Band bottom of a tetragonal array of quantum dots with space group P4̄m2

A particle in the infinite continuum has H = −∇²/(4π²) + V. The cell is spanned by perpendicular vectors of lengths 1, 1 and 1.25. With centres in fractional coordinates, V = −2 in balls of radius 0.15 centred at (1/4, 1/2, 1/4), (1/2, 1/4, 3/4), (1/2, 3/4, 3/4) and (3/4, 1/2, 1/4); V = −2 in balls of radius 0.12 centred at (1/4, 1/4, 1/2), (1/4, 3/4, 1/2), (3/4, 1/4, 1/2) and (3/4, 3/4, 1/2); and V = 0 elsewhere. Bound its least energy E₀.

Bounds are rounded outwards (lower ones down, upper ones up), and each term in a sum's upper bound is rounded up. Percentage widths come from the printed numbers.

The balls fill f = 4×(4π/3)×0.15³/1.25 ≈ 0.045239 and 4×(4π/3)×0.12³/1.25 ≈ 0.0231623 of the cell. So ⟨V⟩ ≈ −0.136803, its variance is σ² ≈ 0.2549, and −2 ≤ E₀ ≤ −0.1368. Wave vectors are listed in the reciprocal basis, so exp(2πi G·r) is periodic for integers G = (h, j, l), and |G|² = h² + j² + 0.64l². The ground state is periodic, and every wave but the constant has kinetic energy t = |G|² ≥ 0.64. Temple's bound fails, since 0.64 − 2 doesn't exceed ⟨V⟩. Capping all those t at 0.64 lowers H to 0.64 + V minus 0.64 times the projector on the constant. So E is a lower bound if 0.64 + V − E is positive, with harmonic mean at least 0.64. At E = −1.4216 that mean is 1/(0.045239/0.0616 + 0.0231623/0.0616 + 0.9315987/2.0616) ≈ 0.64009.

The Fourier coefficients are V(G) = Σ V f F S, where F = 3(sin x − x cos x)/x³ at x = 2π|G| × radius, and S is the mean of exp(−2πi G·r) over the centres. Let w sum |V(G)|² over a set of equivalent G, so that by Parseval the w total σ². Among the first shells, it vanishes for (1, 1, 0) and (1, 1, 1). Off the constant, H ≥ t − 2, so by the Schur complement any E below −1.36 with Σ w/(t − 2 − E) ≤ ⟨V⟩ − E is a lower bound. Try E = −1.3636, with F and w calculated from unrounded values:

G | count | t | x | F | S | w | w/(t − 0.6364) ≤
(0, 0, 1) | 2 | 0.64 | 0.75, 0.60 | 0.944, 0.964 | 0, −1 | 0.0039892 | 1.10812
(1, 0, 0) | 4 | 1 | 0.94, 0.75 | 0.914, 0.944 | −0.5, 0 | 0.006838 | 0.01881
(1, 0, 1) | 8 | 1.64 | 1.21, 0.97 | 0.862, 0.910 | −0.5i, 0 | 0.01216 | 0.01212
(0, 0, 2) | 2 | 2.56 | 1.51, 1.21 | 0.790, 0.862 | −1, 1 | 0.00199 | 0.00104
(1, 0, 2) | 8 | 3.56 | 1.78, 1.42 | 0.717, 0.812 | 0.5, 0 | 0.00843 | 0.00289
(2, 0, 0) | 4 | 4 | 1.88, 1.51 | 0.687, 0.790 | 0, −1 | 0.00536 | 0.00160

The remaining 0.21613, or 85% of σ², has t ≥ 4.56 and adds at most 0.05509. The total, 1.19967, is under ⟨V⟩ − E ≥ 1.22679, so E₀ ≥ −1.3636, which beats −1.4216.

Now keep all waves below t = Λ, and write [g] for a function's matrix in them. Schur's bound subtracts ([V²] − [V]²)/(Λ − 2 − E) from [V]. Capping the kinetic energy at Λ replaces [V] by [1/(Λ + V − E)]⁻¹ − Λ + E, since a positive g is at least [1/g]⁻¹. Either way, E is a lower bound if t plus that matrix has no eigenvalue below E.

waves | Λ | Ritz (upper) | Schur | capped | width/(⟨V⟩ − E₀) | time
1 | 0.640 | −0.13 | −1.55 | −1.43 | 2041% | 5 ms
19 | 2.56 | −0.15 | −0.49 | −0.43 | 440% | 8 ms
41 | 4.56 | −0.163 | −0.278 | −0.263 | 157% | 14 ms
139 | 9.64 | −0.187 | −0.219 | −0.215 | 44% | 92 ms
399 | 18.2 | −0.1996 | −0.2066 | −0.2062 | 10% | 0.98 s
1011 | 33.4 | −0.2005 | −0.2035 | −0.2034 | 4.6% | 13 s

So −0.2034 ≤ E₀ ≤ −0.2005. The table's percentages take ⟨V⟩ − E₀ as 0.063697. From 139 waves on, the width falls about as Λ^−1.8. The Ritz state has kinetic energy 0.085, and 10% and 4.0% of its weight in the two sets of balls, which fill 4.5% and 2.3%.

Second-order perturbation theory has Σw/t ≈ 0.00623 + 0.00684 + 0.00741 + 0.00078 + 0.00237 + 0.00134, plus at most 0.04740. Its energy, in [−0.2092, −0.1617], isn't placed on either side of E₀ by these bounds.

At other strengths:

V scaled by | ⟨V⟩ | capped, one wave | E₀ from 399 waves
−1 | 0.1368 | 0.0335 | [0.0990, 0.1012]
0.25 | −0.0342 | −0.0937 | [−0.03757, −0.03731]
1 | −0.1368 | −1.4216 | [−0.2062, −0.1996]
4 | −0.5472 | −7.4073 | [−2.91, −2.63]